Density-matrix conditions for tetramethyleneethane in the Hubbard model

The molecule is C₆H₈, with the SMILES [CH2]C(=C)C([CH2])=C. Its six carbons, numbered in that order, have one π orbital each, and the five bonds are 1–2–3, 4–5, 2–4 and 4–6. The Hamiltonian is H = −t Σ hᵢⱼ + U Σ nᵢ↑nᵢ↓, where hᵢⱼ = Σσ (c†ᵢσ cⱼσ + h.c.) hops along a bond. Here t = 1 and U = 2, so energies are in units of t.

We bound E₀, the lowest energy of this finite lattice model with six π electrons and any spin, by minimizing ⟨H⟩ under conditions that every two-electron density matrix obeys. The dual solutions are verified in interval arithmetic.

Bounds are rounded outwards (lower ones down, upper ones up, after a tiny safety margin that can shift even round values). Gaps, gains and their percentages come from the printed numbers.

The Hückel levels are ±2, ±1 and 0 (twice), so six free electrons leave an open shell, with two in the two orbitals at 0. The best determinant found, which breaks spin symmetry with |n↑ − n↓| up to 0.70, gives E₀ ≤ −3.7226 and a Lanczos vector of spin 0 over 400 determinants gives E₀ ≤ −3.9951, a correlation energy of 0.2725.

Averaged over spin rotations and the eight permutations of the atoms that preserve H, the one- and two-electron density matrices have 85 distinct entries, which fix ⟨H⟩ and are tied by ⟨Σnᵢ⟩ = 6 and ⟨c†c(Σnᵢ − 6)⟩ = 0. Condition D asks for ⟨A†A⟩ ≥ 0 for every combination A of products cc, which gives blocks of 21 singlet and 15 triplet pairs. Alone, it lets all 15 electron pairs take the ground state of two electrons with the one-body terms divided by 5. That energy is at least −0.6511 for a singlet and −0.6001 for a triplet, so E₀ ≥ 15×(−0.6511) = −9.7665. This puts 5.06 electrons in one orbital.

Q does the same for c†c†, and G for c†c less a constant, with 36 charge and 36 spin operators. T1 and T2 ask for ⟨A†A + AA†⟩ ≥ 0 with A made of ccc or of c†cc, in which three-electron terms cancel; T2 has 216 spin-½ and 90 spin-3/2 operators. Symmetry splits the blocks further.

conditions | largest block | seconds | E₀ ≥ | gap/correlation energy
DQ | 8 | 0.09 | −4.489 | 181%
DG | 10 | 0.2 | −4.099 | 38%
DQG | 10 | 0.2 | −4.0735 | 29%
DQG + T1 | 18 | 0.3 | −4.0075 | 4.6%
DQG + T2 terms within a bond | 11 | 0.2 | −4.0735 | 29%
DQG + T2 terms on any two atoms | 26 | 0.3 | −4.0243 | 11%
DQG + T1 + T2 | 56 | 1.2 | −4.0016 | 2.4%

The optima found violate the missing conditions by these lowest eigenvalues, for A with a unit vector of coefficients over distinct products of spin orbitals.

optimum | Q (singlet, triplet) | G (charge, spin) | T1 (spin ½, 3/2) | T2 (spin ½, 3/2)
D | −1.9, −1.9 | −3.7, −10 | −2.0, −2.0 | −10, −10
DQ | imposed | −0.28, −0.12 | −0.12, −0.049 | −0.28, −0.18
DG | −0.036, −0.0011 | imposed | −0.040, −0.027 | −0.064, −0.036
DQG | imposed | imposed | −0.021, −0.026 | −0.031, −0.038
DQG + T1 | imposed | imposed | imposed | −0.0018, −0.0038

A most violated T2 operator at the DQG optimum has 0%, 73% and 27% of its weight on one, two and three atoms. Of the 0.0719 that T1 and T2 gain together, T1 alone brings 92% and T2 within bonds 0%. Taking one block out of DQG lowers its unrounded bound by 0.119 for G's spin block, 0.046 for G's charge block, 0.025 for D's singlets and 0.025 for Q's singlets, and by under 0.001 for D's triplets or Q's triplets. Some of the uncertified optimal moments compare with the symmetry-averaged trial state's as follows.

moment | DQ | DQG | all five | trial state
⟨n₁↑n₁↓⟩ | 0.070 | 0.097 | 0.102 | 0.104
⟨n₂↑n₂↓⟩ | 0.113 | 0.172 | 0.181 | 0.183
⟨h₁₂⟩ | 1.230 | 1.208 | 1.209 | 1.213
⟨h₂₄⟩ | 0.581 | 0.707 | 0.709 | 0.702
⟨S₁·S₂⟩ | −0.483 | −0.289 | −0.271 | −0.270
⟨S₂·S₄⟩ | −0.094 | −0.096 | −0.089 | −0.081
natural occupation 2 | 1.911 | 1.872 | 1.864 | 1.869
natural occupation 3 | 1.000 | 1.000 | 1.000 | 1.000
natural occupation 4 | 1.000 | 1.000 | 1.000 | 1.000
natural occupation 5 | 0.089 | 0.128 | 0.137 | 0.131

As U varies, the first three rungs give these lower bounds.

U | best determinant | trial spin | E₀ ≤ | DQ | DG | DQG | last gap/correlation energy
−4 | −14.309 | 0 | −14.777 | −60.001 | −15.000 | −14.939 | 35%
1 | −4.790 | 0 | −4.880 | −5.084 | −4.919 | −4.910 | 33%
2 | −3.7226 | 0 | −3.9951 | −4.489 | −4.099 | −4.0735 | 29%
4 | −2.309 | 0 | −2.777 | −3.694 | −2.970 | −2.939 | 35%
8 | −1.226 | 0 | −1.608 | −2.770 | −1.842 | −1.826 | 57%
16 | −0.622 | 0 | −0.840 | −1.863 | −1.023 | −1.019 | 82%